Seven quantum particles joined as a network of 10 bonds: bounds from springs

Seven distinguishable particles of mass 1 move in the one-dimensional continuum at zero total momentum. They are bonded along 13, 14, 15, 16, 23, 24, 34, 37, 45, 56, and H = Σpᵢ²/2mᵢ + Σ_bonds v(r), with ħ = 1. Bound the ground-state energy E for v = √r and v = r^(3/2).

Bounds are rounded outwards (lower ones down, upper ones up), and the constants in their formulas in the safe direction. Percentages come from the printed numbers.

If the kinetic energy is at least Σap², with each p conjugate to its bond, then E is at least the sum of the lowest levels e(a) of ap² + v. The naive split divides each particle's 1/2m equally among its bonds. Any springs kr²/2 on the bonds give a split that wastes nothing: if their ground state has ⟨r²⟩ = (1/2)D on a bond, then a = kD²/2 and p = Σₗ⟨rₗ·r⟩pₗ/⟨r²⟩ (optimized Hall–Post). In the tables D, a and e are rounded down in turn, and sums count each bond of a row. For k = 1 the normal modes' z = ω² solve z⁶ − 20z⁵ + 157z⁴ − 610z³ + 1212z² − 1136z + 385 = 0, and are 0.774, 1.41, 3.05, 3.94, 5.31, 5.51, so Σω = ΣD ≈ 10.45.
bonds | naive a | D | a
13 | 1/8 + 1/8 = 1/4 | 0.986762 | 0.486849
14 | 1/8 + 1/8 = 1/4 | 0.928763 | 0.431300
15 | 1/8 + 1/6 = 7/24 | 0.961504 | 0.462244
16 | 1/8 + 1/4 = 3/8 | 1.073336 | 0.576025
23 | 1/4 + 1/8 = 3/8 | 1.075063 | 0.577880
24 | 1/4 + 1/8 = 3/8 | 1.074575 | 0.577355
34 | 1/8 + 1/8 = 1/4 | 0.935852 | 0.437909
37 | 1/8 + 1/2 = 5/8 | 1.303682 | 0.849793
45 | 1/8 + 1/6 = 7/24 | 1.014406 | 0.514509
56 | 1/6 + 1/4 = 5/12 | 1.098500 | 0.603351

For v = √r, scaling gives e(a) ≥ 1.05961 a^(1/5). The best springs obey k ∝ 1/D^(3/4), solved by iteration (0.06 s) and rounded.
bond | naive e | e at k = 1 | tuned k | D | a | e
13 | 0.8030 | 0.91753 | 0.95 | 1.01652 | 0.49082 | 0.91903
14 | 0.8030 | 0.89557 | 1 | 0.94574 | 0.44721 | 0.90208
15 | 0.8281 | 0.90807 | 0.96 | 0.99470 | 0.47492 | 0.91299
16 | 0.8708 | 0.94893 | 0.87 | 1.14245 | 0.56775 | 0.94618
23 | 0.8708 | 0.94954 | 0.87 | 1.14503 | 0.57032 | 0.94704
24 | 0.8708 | 0.94936 | 0.87 | 1.13934 | 0.56467 | 0.94515
34 | 0.8030 | 0.89830 | 0.99 | 0.96344 | 0.45946 | 0.90697
37 | 0.9645 | 1.02567 | 0.69 | 1.55126 | 0.83021 | 1.02090
45 | 0.8281 | 0.92773 | 0.93 | 1.04804 | 0.51075 | 0.92637
56 | 0.8894 | 0.95776 | 0.85 | 1.17626 | 0.58802 | 0.95284
Summing over bonds gives E ≥ 8.5315 (naive), 9.37846 (k = 1) and 9.37955 (tuned k). Parabolas α + 0.808 kr²/2 that touch v lie above it, so envelope theory gives Σα + (1/2)Σω ≤ 6.6396 + 4.9232 × √0.808, and E ≤ 11.0651. A Gaussian with variances sD has ⟨H⟩ ≤ 1.2308/s + 8.4277 s^(1/4), so E ≤ 9.4608 at s = 0.65. Write it as exp(−ρ²/4s). Any function of this hyperradius ρ sees at most −0.82054∇² + 5.5600 √ρ in 6 dimensions, the operator that reproduces those terms, so E ≤ 9.4370.
Thus 9.37955 ≤ E ≤ 9.4370. Relative to the best upper bound, the three splits fall short by 9.6%, 0.62% and 0.61%, and the envelope misses by 17%. Tuning the springs closes 2% of the gap left at k = 1.

For v = r^(3/2), scaling gives e(a) ≥ 1.00118 a^(3/7). The best springs obey k ∝ 1/D^(1/4), solved by iteration (0.06 s) and rounded.
bond | naive e | e at k = 1 | tuned k | D | a | e
13 | 0.5526 | 0.735424 | 0.98 | 0.996345 | 0.486424 | 0.735149
14 | 0.5526 | 0.698214 | 1 | 0.933821 | 0.436010 | 0.701472
15 | 0.5904 | 0.719259 | 0.99 | 0.970418 | 0.466146 | 0.721855
16 | 0.6575 | 0.790394 | 0.96 | 1.092308 | 0.572705 | 0.788439
23 | 0.6575 | 0.791484 | 0.96 | 1.094964 | 0.575494 | 0.790082
24 | 0.6575 | 0.791176 | 0.96 | 1.093037 | 0.573470 | 0.788890
34 | 0.5526 | 0.702780 | 1 | 0.943499 | 0.445095 | 0.707699
37 | 0.8185 | 0.933722 | 0.91 | 1.362839 | 0.845085 | 0.931501
45 | 0.5904 | 0.753049 | 0.98 | 1.023509 | 0.513309 | 0.752296
56 | 0.6879 | 0.806251 | 0.96 | 1.118310 | 0.600296 | 0.804499
Summing over bonds gives E ≥ 6.3175 (naive), 7.721753 (k = 1) and 7.721882 (tuned k). Parabolas α + 1.98 kr²/2 that touch v lie above it, so envelope theory gives Σα + (1/2)Σω ≤ 1.1961 + 5.1402 × √1.98, and E ≤ 8.4291. A Gaussian with variances sD has ⟨H⟩ ≤ 1.28505/s + 8.99303 s^(3/4), so E ≤ 7.7331 at s = 0.388. Functions of its hyperradius see at most −0.856700∇² + 2.41796 ρ^(3/2) in 6 dimensions, so E ≤ 7.7294.
Thus 7.721882 ≤ E ≤ 7.7294. Relative to the best upper bound, the three splits fall short by 18%, 0.099% and 0.097%, and the envelope misses by 9.1%. Tuning the springs closes 2% of the gap left at k = 1.